Closed-walk bounds for the Kitaev model on the square-hexagon-dodecagon lattice, K = (1, 1, 1)

Spins 1/2, with their three Pauli matrices Γ, sit on the infinite square-hexagon-dodecagon lattice (4.6.12). Its 2D cell has twelve sites (A1 to A12), and A10(−1,1) is A10 shifted by (−1,1) cells. Each cell's 18 bonds form three symmetry classes:
class 1, K₁ = 1: A1–A4, A2–A3, A5–A6, A7–A9, A8–A11, A10–A12 (making dimers)
class 2, K₂ = 1: A1–A2, A3–A4, A5–A11, A6–A8, A7–A10, A9–A12 (making dimers)
class 3, K₃ = 1: A1–A5, A2–A10(−1,1), A3–A8(0,1), A4–A9, A6–A7, A11–A12(−1,0) (making dimers)
A site uses a different Γ for each of its bonds in H = Σ K ΓᵢΓⱼ. Bound the ground-state energy per site, e, without assuming a flux sector.

Bounds are rounded outwards (lower ones down, upper ones up). Gaps come from the printed bounds.

Kitaev's mapping turns H into free Majorana fermions with conserved bond signs uᵢⱼ = −uⱼᵢ = ±1. For the best signs, e = −⟨|ε|⟩/2, averaged over the eigenvalues ε of Mᵢⱼ = iKuᵢⱼ. Row sums show |ε| ≤ 3. The moments μₙ = ⟨εⁿ⟩ count closed walks, and odd loops cancel against their reverses. Let w₁, w₂, w₃ be the mean product of iu around these loops, from −1 (π flux) to 1:
w₁: A1–A2–A3–A4, three squares a cell
w₂: A1–A4–A9–A7–A6–A5, two hexagons a cell
w₃: A1–A2–A3–A4–A9–A7–A6–A5, six octagons a cell
With ΣK² = 3 at A1,
  μ₂ = 3
  μ₄ = 15 + 2w₁
  μ₆ = 87 + 24w₁ + 2w₂
  μ₈ = 545 + 224w₁ + 32w₂ + 8w₃

Cauchy–Schwarz gives e ≥ −√μ₂/2 ≥ −0.8661. An even polynomial that touches t = |ε| from above at 1 and 5/2 uses more:
  1475 + 2211t² − 272t⁴ + 16t⁶ − 3430t = (t − 1)²(2t − 5)²(59 + 28t + 4t²) ≥ 0.
Averaging gives 3430⟨|ε|⟩ ≤ 5420 − 160w₁ + 32w₂, which is at most 5612, at w₁ = −1 and w₂ = 1. So e ≥ −1403/1715 > −0.8181.

For a trial sector, take u = 1 along each bond as listed, but −1 on A10–A12 and A1–A5, repeated in every cell. Then w₁ = −1, w₂ = 1 and w₃ = −1, and this sector has μ₄ = 13 and μ₆ = 65. Hölder's inequality gives e ≤ −√(μ₂³/μ₄)/2 ≤ −0.7205, and polynomials under |ε| of degree 8, 12, 16, 20 and 60 give −0.7883, −0.8037, −0.8069, −0.8079 and −0.8087. An uncertified band sum is −0.8087.

Any even polynomial above |ε| on [0, 3] bounds e from below once every loop is given its worst flux. A linear program picks one of each degree, and Sturm's theorem checks it. The last two columns describe the uncertified optimum, and like the gap they use the loop relations.
degree | loop types | e ≥ | with loop relations | relative gap to −0.8087 | touches at t | w₁, w₂, w₃
2 | 0 | −0.8661 | −0.8661 | 7.1% | 1.7 | –
4 | 1 | −0.8374 | −0.8374 | 3.5% | 1.5, 3.0 | −1
6 | 2 | −0.8148 | −0.8148 | 0.75% | 1.1, 2.3 | −1, 1
8 | 3 | −0.8130 | −0.8130 | 0.53% | 1.1, 2.2, 3.0 | −1, 1, −1
10 | 5 | −0.8099 | −0.8095 | 0.099% | 0.9, 1.6, 2.4 | −1, 1, −1
12 | 8 | −0.8094 | −0.8094 | 0.087% | 0.8, 1.6, 2.4, 3.0 | −1, 1, −1
14 | 14 | −0.8094 | −0.8091 | 0.049% | 0.8, 1.5, 2.0, 2.4 | −1.00, 1, −1.00
16 | 32 | −0.8094 | −0.8090 | 0.037% | 0.8, 1.4, 1.8, 2.4, 3.0 | −1, 1, −1
18 | 62 | −0.8094 | −0.8089 | 0.025% | 0.8, 1.2, 1.7, 2.4, 2.5 | −1.00, 1, −1.00
20 | 157 | −0.8094 | −0.8088 | 0.012% | 0.7, 1.1, 1.6, 2.2, 2.4, 3.0 | −1, 1, −1
Loops of types 1 and 2 merge into one of type 3, whose sign is their product. That relation requires −w₁ + w₂ + w₃ ≤ 1. Without the relations, the optimum at degree 10 has w₁ = −1, w₂ = 1 and w₃ = −0.79, which makes the left side 1.21.

The best lower bound is the table's entry for degree 20 with loop relations, from a separate polynomial that isn't printed. So −0.8088 ≤ e ≤ −0.8087. At degree 20 with the loop relations, w₁ ≥ −0.98 would force e ≥ −0.8083, so over 99% of those squares have π flux; and w₂ ≤ 0.96 would force e ≥ −0.8085, so over 98% of those hexagons have zero flux; and w₃ ≥ −0.96 would force e ≥ −0.8085, so over 98% of those octagons have π flux.